Frustrating spins 2 on an edge-capped square

All 5 sites have spin s = 2. H = Σ J Sᵢ·Sⱼ over 6 bonds:
J = 1 on 1–4, 1–5, 2–3, 2–5
J = x on 1–2, 3–4
As x rises from 0, bound the first point x* at which the ground state's total spin changes.

Bounds are rounded outwards (lower ones down, upper ones up), and the intercepts and slopes of the states' lines are rounded up. Percentages come from the printed bounds.

Write H = A + xB. For x ≤ 0, Lieb–Mattis applies to the sublattices {1,2} and {3,4,5}, of spins 2×2 = 4 and 3×2 = 6, so S = 2. Let E be the lowest energy with S = 2, and F that of the other 10 sectors. Certified diagonalization (<0.1 s) gives, at x = 0:
S | multiplets | energy ≥ | slope ⟨B⟩ ≤
0 | 16 | −17.173 | −1.378
1 | 45 | −18.428 | 1.919
2 | 65 | −19.604 | 6.727
3 | 70 | −17.595 | 7.048
4 | 64 | −14.952 | 7.296
5 | 51 | −11.662 | 7.516
The 5 sectors left out have energy ≥ −7.700.

Split B into solvable pieces:
  S₁·S₂ ≥ −2×(2 + 1) = −6
  S₃·S₄ ≥ −2×(2 + 1) = −6
So B ≥ −6 − 6 = −12. By Weyl, F ≥ −18.428 − 12x while E's state at x = 0 gives E ≤ −19.603 + 6.727x, so x* ≥ 1.175/18.727 ≥ 0.0627.

E and F are concave, so they lie above their chords and below their states' lines ⟨A⟩ + x⟨B⟩. The spin holds while one of E's lines is under F's chords, and has changed once one of F's lines is under E's chords. A coarse scan first finds the spin changed at x = 0.5, so start there.
x = 0.5: E ≥ −17.822 with line −16.538 − 2.565x, and F ≥ −18.679 (S = 1) with line −16.722 − 3.912x.
  −19.603 + 6.727x minus F's chord is −1.175 at 0 and 2.4395 at 0.5, so x* ≥ 0.5×1.175/3.6145 ≥ 0.16.
  −16.722 − 3.912x minus E's chord is 2.882 at 0 and −0.856 at 0.5, so x* ≤ 0.5×2.882/3.738 ≤ 0.39.
x = 0.3: E ≥ −17.934 with line −18.979 + 3.489x, and F ≥ −18.204 (S = 1) with line −17.943 − 0.867x.
  −18.979 + 3.489x minus F's chord is −0.551 at 0 and 0.2717 at 0.3, so x* ≥ 0.3×0.551/0.8227 ≥ 0.200.
  −17.943 − 0.867x minus E's chord is 1.661 at 0 and −0.2691 at 0.3, so x* ≤ 0.3×1.661/1.9301 ≤ 0.259.
x = 0.23: E ≥ −18.228 with line −19.336 + 4.822x, and F ≥ −18.176 (S = 1) with line −18.182 + 0.03x.
  [0, 0.23] is safe: at worst, at 0.23, −18.226 < −18.176.
  −19.336 + 4.822x minus F's chord is −0.05094 at 0.23 and 0.3146 at 0.3, so x* ≥ 0.23 + 0.07×0.05094/0.36554 ≥ 0.2397.
  −18.182 + 0.03x minus E's chord is 0.0529 at 0.23 and −0.239 at 0.3, so x* ≤ 0.23 + 0.07×0.0529/0.2919 ≤ 0.2427.
x = 0.245: E ≥ −18.1571 with line −19.2793 + 4.581x, and F ≥ −18.1764 (S = 1) with line −18.1398 − 0.149x.
  −19.2793 + 4.581x minus F's chord is −0.04967 at 0.23 and 0.019445 at 0.245, so x* ≥ 0.23 + 0.015×0.04967/0.069115 ≥ 0.2407.
  −18.1398 − 0.149x minus E's chord is 0.05393 at 0.23 and −0.019205 at 0.245, so x* ≤ 0.23 + 0.015×0.05393/0.073135 ≤ 0.2411.

So 0.2407 ≤ x* ≤ 0.2411. The width is 0.17% of the lower end, and Weyl's bound reached 26% of that end. To first order in x, S = 1 would cross at (−18.428 + 19.604)/(6.727 − 1.919) ≈ 0.245. Classical spins start to cant near 0.191. Further diagonalization finds a ground state with S = 1 at x = 0.242, 0.5, 1, 1.5 and 2; S = 2 at x = 3, 5 and 10.